Bazley against Temple for masses 1, 1 and 50 and charges −1, −1 and 10

In the 3D continuum (ħ = 1), three particles with masses 1, 1 and 50 and charges −1, −1 and 10 have
H = p₁²/2 + p₂²/2 + p₃²/100 + 1/r₁₂ − 10/r₁₃ − 10/r₂₃.
E is the bottom of the spectrum at zero total momentum, with no exchange symmetry imposed.

Final and intermediate bounds are rounded outwards (lower ones down, upper ones up). Gaps come from the printed bounds.

1. Bazley's projection. Dropping p₃²/100 leaves the masses 1 and 1 around a fixed centre. Without 1/r₁₂ the ground state is exp(−10r₁₃ − 10r₂₃), at −50 − 50 = −100, and the next level is 75/2 higher. That alone gives E ≥ −100. The bare ground state has ⟨r₁₂⟩ = 35/(16·10) = 7/32, so by Cauchy–Schwarz 1/r₁₂ is at least 1/(7/32) times its projector. That lifts this one state and leaves the next level where it is.
E ≥ −100 + min(1/(7/32), 75/2) = −668/7 ≥ −95.429. It also shows that H's second level is at least −62.5.

2. Unscreened exponents. For ψ = exp(−9.8r₁₃ − 9.8r₂₃),
Hψ/ψ = −97.9608 − 0.004/r₁₃ − 0.004/r₂₃ + 1/r₁₂ − 1.9208·cos θ, with θ the angle at 3.
1/r₁₃ has mean and standard deviation 9.8, and 1/r₂₃ has 9.8; cos θ has mean 0 and variance 1/3. These are independent.
⟨1/r₁₂⟩ = 5·9.8/8 = 6.125
⟨1/r₁₂²⟩ = 2·9.8²/3 ≈ 64.0267, so Var(1/r₁₂) ≈ 26.511
⟨1/(r₁₂r₁₃)⟩ = ⟨1/(r₁₂r₂₃)⟩ = 3·9.8²/4 = 72.03, so each covariance is about 12.005
⟨cos θ/r₁₂⟩ = 9.8/8 = 1.225
H's mean is −97.9608 − 0.004·9.8 − 0.004·9.8 + 6.125, between −91.915 and −91.914, so E ≤ −91.914. Its variance, about (0.004·9.8)² + (0.004·9.8)² + 1.9208²/3 + 26.511 − 0.008·12.005 − 0.008·12.005 − 3.8416·1.225, is at most 22.85.
Temple's inequality, mean − variance/(second level − mean), gives E ≥ −91.915 − 22.85/(91.914 − 62.5) ≥ −92.692.

3. Screened exponents. For ψ = exp(−9.5r₁₃ − 9.5r₂₃),
Hψ/ψ = −92.055 − 0.31/r₁₃ − 0.31/r₂₃ + 1/r₁₂ − 1.805·cos θ.
1/r₁₃ has mean and standard deviation 9.5, and 1/r₂₃ has 9.5.
⟨1/r₁₂⟩ = 5·9.5/8 = 5.9375
⟨1/r₁₂²⟩ = 2·9.5²/3 ≈ 60.1667, so Var(1/r₁₂) ≈ 24.913
⟨1/(r₁₂r₁₃)⟩ = ⟨1/(r₁₂r₂₃)⟩ = 3·9.5²/4 = 67.6875, so each covariance is about 11.281
⟨cos θ/r₁₂⟩ = 9.5/8 = 1.1875
H's mean is −92.055 − 0.31·9.5 − 0.31·9.5 + 5.9375, between −92.008 and −92.007, so E ≤ −92.007. Its variance, about (0.31·9.5)² + (0.31·9.5)² + 1.805²/3 + 24.913 − 0.62·11.281 − 0.62·11.281 − 3.61·1.1875, is at most 25.07.
Temple's inequality gives E ≥ −92.008 − 25.07/(92.007 − 62.5) ≥ −92.858.

4. Retuned exponents, aimed at Temple's bound. For ψ = exp(−9.7r₁₃ − 9.7r₂₃),
Hψ/ψ = −95.9718 − 0.106/r₁₃ − 0.106/r₂₃ + 1/r₁₂ − 1.8818·cos θ.
1/r₁₃ has mean and standard deviation 9.7, and 1/r₂₃ has 9.7.
⟨1/r₁₂⟩ = 5·9.7/8 = 6.0625
⟨1/r₁₂²⟩ = 2·9.7²/3 ≈ 62.7267, so Var(1/r₁₂) ≈ 25.973
⟨1/(r₁₂r₁₃)⟩ = ⟨1/(r₁₂r₂₃)⟩ = 3·9.7²/4 = 70.5675, so each covariance is about 11.761
⟨cos θ/r₁₂⟩ = 9.7/8 = 1.2125
H's mean is −95.9718 − 0.106·9.7 − 0.106·9.7 + 6.0625, between −91.966 and −91.965, so E ≤ −91.965. Its variance, about (0.106·9.7)² + (0.106·9.7)² + 1.8818²/3 + 25.973 − 0.212·11.761 − 0.212·11.761 − 3.7636·1.2125, is at most 19.72.
Temple's inequality gives E ≥ −91.966 − 19.72/(91.965 − 62.5) ≥ −92.636.

Result: −92.636 ≤ E ≤ −92.007. Relative to the trial state's total binding, 92.007, the gaps are 8.7% (no repulsion), 3.7% (Bazley), 0.74% (Temple, unscreened exponents), 0.92% (Temple, screened exponents) and 0.68% (Temple, retuned exponents). A large basis gives −92.049 (uncertified), 0.587 above the lower bound and 0.042 below the upper. By Eckart's inequality, the ground state's weight in exp(−9.5r₁₃ − 9.5r₂₃) is at least (92.007 − 62.5)/(92.636 − 62.5) ≥ 0.979.

Second case. Three particles with masses 1, 1 and 200 and charges −1, −1 and 10 have
H = p₁²/2 + p₂²/2 + p₃²/400 + 1/r₁₂ − 10/r₁₃ − 10/r₂₃.

1. Bazley's projection. Dropping p₃²/400 leaves the masses 1 and 1 around a fixed centre. Without 1/r₁₂ the ground state is exp(−10r₁₃ − 10r₂₃), at −50 − 50 = −100, and the next level is 75/2 higher. That alone gives E ≥ −100. The bare ground state has ⟨r₁₂⟩ = 35/(16·10) = 7/32, so by Cauchy–Schwarz 1/r₁₂ is at least 1/(7/32) times its projector.
E ≥ −100 + min(1/(7/32), 75/2) = −668/7 ≥ −95.429. It also shows that H's second level is at least −62.5.

2. Unscreened exponents. For ψ = exp(−9.95r₁₃ − 9.95r₂₃),
Hψ/ψ = −99.4975125 − 0.00025/r₁₃ − 0.00025/r₂₃ + 1/r₁₂ − 0.4950125·cos θ, with θ the angle at 3.
1/r₁₃ has mean and standard deviation 9.95, and 1/r₂₃ has 9.95; cos θ has mean 0 and variance 1/3. These are independent.
⟨1/r₁₂⟩ = 5·9.95/8 = 6.21875
⟨1/r₁₂²⟩ = 2·9.95²/3 ≈ 66.0017, so Var(1/r₁₂) ≈ 27.329
⟨1/(r₁₂r₁₃)⟩ = ⟨1/(r₁₂r₂₃)⟩ = 3·9.95²/4 ≈ 74.2519, so each covariance is about 12.375
⟨cos θ/r₁₂⟩ = 9.95/8 ≈ 1.2438
H's mean is −99.4975125 − 0.00025·9.95 − 0.00025·9.95 + 6.21875, between −93.284 and −93.283, so E ≤ −93.283. Its variance, about (0.00025·9.95)² + (0.00025·9.95)² + 0.4950125²/3 + 27.329 − 0.0005·12.375 − 0.0005·12.375 − 0.990025·1.2438, is at most 26.17.
Temple's inequality, mean − variance/(second level − mean), gives E ≥ −93.284 − 26.17/(93.283 − 62.5) ≥ −94.135.

3. Screened exponents. For ψ = exp(−9.6r₁₃ − 9.6r₂₃),
Hψ/ψ = −92.6208 − 0.352/r₁₃ − 0.352/r₂₃ + 1/r₁₂ − 0.4608·cos θ.
1/r₁₃ has mean and standard deviation 9.6, and 1/r₂₃ has 9.6.
⟨1/r₁₂⟩ = 5·9.6/8 = 6
⟨1/r₁₂²⟩ = 2·9.6²/3 = 61.44, so Var(1/r₁₂) ≈ 25.44
⟨1/(r₁₂r₁₃)⟩ = ⟨1/(r₁₂r₂₃)⟩ = 3·9.6²/4 = 69.12, so each covariance is about 11.52
⟨cos θ/r₁₂⟩ = 9.6/8 = 1.2
H's mean is −92.6208 − 0.352·9.6 − 0.352·9.6 + 6, between −93.380 and −93.379, so E ≤ −93.379. Its variance, about (0.352·9.6)² + (0.352·9.6)² + 0.4608²/3 + 25.44 − 0.704·11.52 − 0.704·11.52 − 0.9216·1.2, is at most 31.03.
Temple's inequality gives E ≥ −93.380 − 31.03/(93.379 − 62.5) ≥ −94.385.

4. Retuned exponents, aimed at Temple's bound. For ψ = exp(−9.8r₁₃ − 9.8r₂₃),
Hψ/ψ = −96.5202 − 0.151/r₁₃ − 0.151/r₂₃ + 1/r₁₂ − 0.4802·cos θ.
1/r₁₃ has mean and standard deviation 9.8, and 1/r₂₃ has 9.8.
⟨1/r₁₂⟩ = 5·9.8/8 = 6.125
⟨1/r₁₂²⟩ = 2·9.8²/3 ≈ 64.026667, so Var(1/r₁₂) ≈ 26.51104
⟨1/(r₁₂r₁₃)⟩ = ⟨1/(r₁₂r₂₃)⟩ = 3·9.8²/4 = 72.03, so each covariance is about 12.005
⟨cos θ/r₁₂⟩ = 9.8/8 = 1.225
H's mean is −96.5202 − 0.151·9.8 − 0.151·9.8 + 6.125, between −93.355 and −93.354, so E ≤ −93.354. Its variance, about (0.151·9.8)² + (0.151·9.8)² + 0.4802²/3 + 26.51104 − 0.302·12.005 − 0.302·12.005 − 0.9604·1.225, is at most 22.55.
Temple's inequality gives E ≥ −93.355 − 22.55/(93.354 − 62.5) ≥ −94.086.

Result: −94.086 ≤ E ≤ −93.379. Relative to the trial state's total binding, 93.379, the gaps are 7.1% (no repulsion), 2.2% (Bazley), 0.81% (Temple, unscreened exponents), 1.1% (Temple, screened exponents) and 0.76% (Temple, retuned exponents). A large basis gives −93.434 (uncertified). By Eckart's inequality, the ground state's weight in exp(−9.6r₁₃ − 9.6r₂₃) is at least (93.379 − 62.5)/(94.086 − 62.5) ≥ 0.977.

Third case. Bazley against Temple for masses 1, 1 and ∞ and charges −1, −1 and 10. Three particles with masses 1, 1 and ∞ and charges −1, −1 and 10 have
H = p₁²/2 + p₂²/2 + 1/r₁₂ − 10/r₁₃ − 10/r₂₃.
E is the bottom of the spectrum, with particle 3 fixed, with no exchange symmetry imposed.

1. Bazley's projection. Without 1/r₁₂ the ground state is exp(−10r₁₃ − 10r₂₃), at −50 − 50 = −100, and the next level is 75/2 higher. That alone gives E ≥ −100. The bare ground state has ⟨r₁₂⟩ = 35/(16·10) = 7/32, so by Cauchy–Schwarz 1/r₁₂ is at least 1/(7/32) times its projector.
E ≥ −100 + min(1/(7/32), 75/2) = −668/7 ≥ −95.429. It also shows that H's second level is at least −62.5.

2. Unscreened exponents. For ψ = exp(−10r₁₃ − 10r₂₃),
Hψ/ψ = −100 + 1/r₁₂.
1/r₁₃ has mean and standard deviation 10, and 1/r₂₃ has 10, independently.
⟨1/r₁₂⟩ = 5·10/8 = 6.25
⟨1/r₁₂²⟩ = 2·10²/3 ≈ 66.6667, so Var(1/r₁₂) ≈ 27.604
⟨1/(r₁₂r₁₃)⟩ = ⟨1/(r₁₂r₂₃)⟩ = 3·10²/4 = 75, so each covariance is about 12.5
H's mean is −100 + 6.25, or −93.75, so E ≤ −93.75. Its variance, about 27.604, is at most 27.61.
Temple's inequality, mean − variance/(second level − mean), gives E ≥ −93.75 − 27.61/(93.75 − 62.5) ≥ −94.634.

3. Screened exponents. For ψ = exp(−9.7r₁₃ − 9.7r₂₃),
Hψ/ψ = −94.09 − 0.3/r₁₃ − 0.3/r₂₃ + 1/r₁₂.
1/r₁₃ has mean and standard deviation 9.7, and 1/r₂₃ has 9.7, independently.
⟨1/r₁₂⟩ = 5·9.7/8 = 6.0625
⟨1/r₁₂²⟩ = 2·9.7²/3 ≈ 62.7267, so Var(1/r₁₂) ≈ 25.973
⟨1/(r₁₂r₁₃)⟩ = ⟨1/(r₁₂r₂₃)⟩ = 3·9.7²/4 = 70.5675, so each covariance is about 11.761
H's mean is −94.09 − 0.3·9.7 − 0.3·9.7 + 6.0625, between −93.848 and −93.847, so E ≤ −93.847. Its variance, about (0.3·9.7)² + (0.3·9.7)² + 25.973 − 0.6·11.761 − 0.6·11.761, is at most 28.80.
Temple's inequality gives E ≥ −93.848 − 28.80/(93.847 − 62.5) ≥ −94.767.

4. Retuned exponents, aimed at Temple's bound. For ψ = exp(−9.9r₁₃ − 9.9r₂₃),
Hψ/ψ = −98.01 − 0.1/r₁₃ − 0.1/r₂₃ + 1/r₁₂.
1/r₁₃ has mean and standard deviation 9.9, and 1/r₂₃ has 9.9, independently.
⟨1/r₁₂⟩ = 5·9.9/8 = 6.1875
⟨1/r₁₂²⟩ = 2·9.9²/3 = 65.34, so Var(1/r₁₂) ≈ 27.055
⟨1/(r₁₂r₁₃)⟩ = ⟨1/(r₁₂r₂₃)⟩ = 3·9.9²/4 = 73.5075, so each covariance is about 12.251
H's mean is −98.01 − 0.1·9.9 − 0.1·9.9 + 6.1875, between −93.803 and −93.802, so E ≤ −93.802. Its variance, about (0.1·9.9)² + (0.1·9.9)² + 27.055 − 0.2·12.251 − 0.2·12.251, is at most 24.12.
Temple's inequality gives E ≥ −93.803 − 24.12/(93.802 − 62.5) ≥ −94.574.

Result: −94.574 ≤ E ≤ −93.847. Relative to the trial state's total binding, 93.847, the gaps are 6.6% (no repulsion), 1.7% (Bazley), 0.84% (Temple, unscreened exponents), 0.98% (Temple, screened exponents) and 0.77% (Temple, retuned exponents). A large basis gives −93.907 (uncertified). By Eckart's inequality, the ground state's weight in exp(−9.7r₁₃ − 9.7r₂₃) is at least (93.847 − 62.5)/(94.574 − 62.5) ≥ 0.977.